Counting the levels of NH⁷⁺ under −3.125 at R = 1.2

An electron in ℝ³ has H = −½Δ − 7/r_A − 1/r_B in atomic units, with A and B fixed 1.2 apart. How many states, not counting spin, lie below E = −3.125?

Intervals for energies are rounded outwards (lower ends down, upper ends up). The percentage comes from the printed numbers.

The united atom, of charge 8, has n < 16/5 there, or 1 + 4 + 9 = 14 states. The classical phase space holds 10.2. None of this is a proof.

With ξ = (r_A+r_B)/1.2, η = (r_B−r_A)/1.2 and axial angular momentum ±m, 2r_Ar_B(H + 3.125) splits into
X = −∂(ξ²−1)∂ + m²/(ξ²−1) + 2.25(ξ²−1) − 9.6ξ and Y = −∂(1−η²)∂ + m²/(1−η²) + 2.25(1−η²) − 7.2η.
Its positive prefactor keeps the number of negative directions, so each pair of eigenvalues with αᵢ + βⱼ < 0 is one level under −3.125, whose united-atom name has l = j+m and n = i+l+1. On Laguerre and Legendre series X and Y are diagonal plus squares. Dropping all squares gives αᵢ ≥ 3(2i+m+1) − m²/4 − 16.64 and βⱼ ≥ l(l+1) − 7.2. Keeping the squares among the first N and L coefficients raises these floors, and setting the other coefficients to zero gives ceilings. That brackets the number of levels at each m:
N | L | m=0 | m=1 | m=2 | m≥3 | states | time
0 | 0 | 0–14 | 0–8 | 0–3 | 0–1 | 0–38 | 1 ms
2 | 3 | 4–8 | 2–3 | 1 | 0 | 10–16 | 4 ms
3 | 5 | 5 | 3 | 1 | 0 | 13 | 4 ms

Here are the eigenvalues, each certified to a unit in its last place, and the last β with which each α has a negative sum. All of them grow with m, so the first empty m ends the list.
m = 0: α = −9.934, −4.794, 3.096, …; β = −3.080, 4.027, 8.304, 13.660, …. −9.934 pairs up to 8.304 (1sσ to 3dσ); −4.794 pairs up to 4.027 (2sσ, 3pσ).
m = 1: α = −8.8, −1.7, 7.5, …; β = 1.4, 7.7, 13.6, …. −8.8 pairs up to 7.7 (2pπ, 3dπ); −1.7 pairs up to 1.4 (3pπ).
m = 2: α = −7.4, 1.3, …; β = 6.6, 13.5, …. −7.4 pairs up to 6.6 (3dδ).
m = 3: α = −5.7, …; β = 13.2, …. No sum is negative.
That makes exactly 5 + 2×(3 + 1) = 13 states.

Compared with the united atom, 3sσ has risen above −3.125. The last level in is 3pπ, in [−3.2057, −3.2056], and the first out is 3sσ, in [−3.1215, −3.1214]. Phase space was 22% too low.

At R = 2.4, X's last terms become 9(ξ²−1) − 19.2ξ, and Y's 9(1−η²) − 14.4η.
m = 0: α = −15.89, −5.73, 8.20, …; β = −7.15, 5.88, 14.25, 18.46, …. −15.89 pairs up to 14.25 (1sσ to 3dσ); −5.73 pairs up to −7.15 (2sσ).
m = 1: α = −12.0, 0.3, …; β = 0.3, 11.6, 18.7, …. −12.0 pairs up to 11.6 (2pπ, 3dπ).
m = 2: α = −7.89, …; β = 8.08, …. No sum is negative.
That makes exactly 4 + 2×(2) = 8 states. From R = 1.2, the list loses 3dδ, 3pπ and 3pσ.

At R = 4.8, X's last terms become 36(ξ²−1) − 38.4ξ, and Y's 36(1−η²) − 28.8η.
m = 0: α = −28.8, −7.0, 18.8, …; β = −15.5, 9.4, 30.0, …. −28.8 pairs up to 9.4 (1sσ, 2pσ); −7.0 pairs up to −15.5 (2sσ).
m = 1: α = −19.0, 5.0, …; β = −2.0, 20.9, …. −19.0 pairs up to −2.0 (2pπ).
m = 2: α = −9.1, …; β = 11.5, …. No sum is negative.
That makes exactly 3 + 2×(1) = 5 states. From R = 1.2, the list loses 3dδ, 3dπ, 3dσ, 3pπ and 3pσ.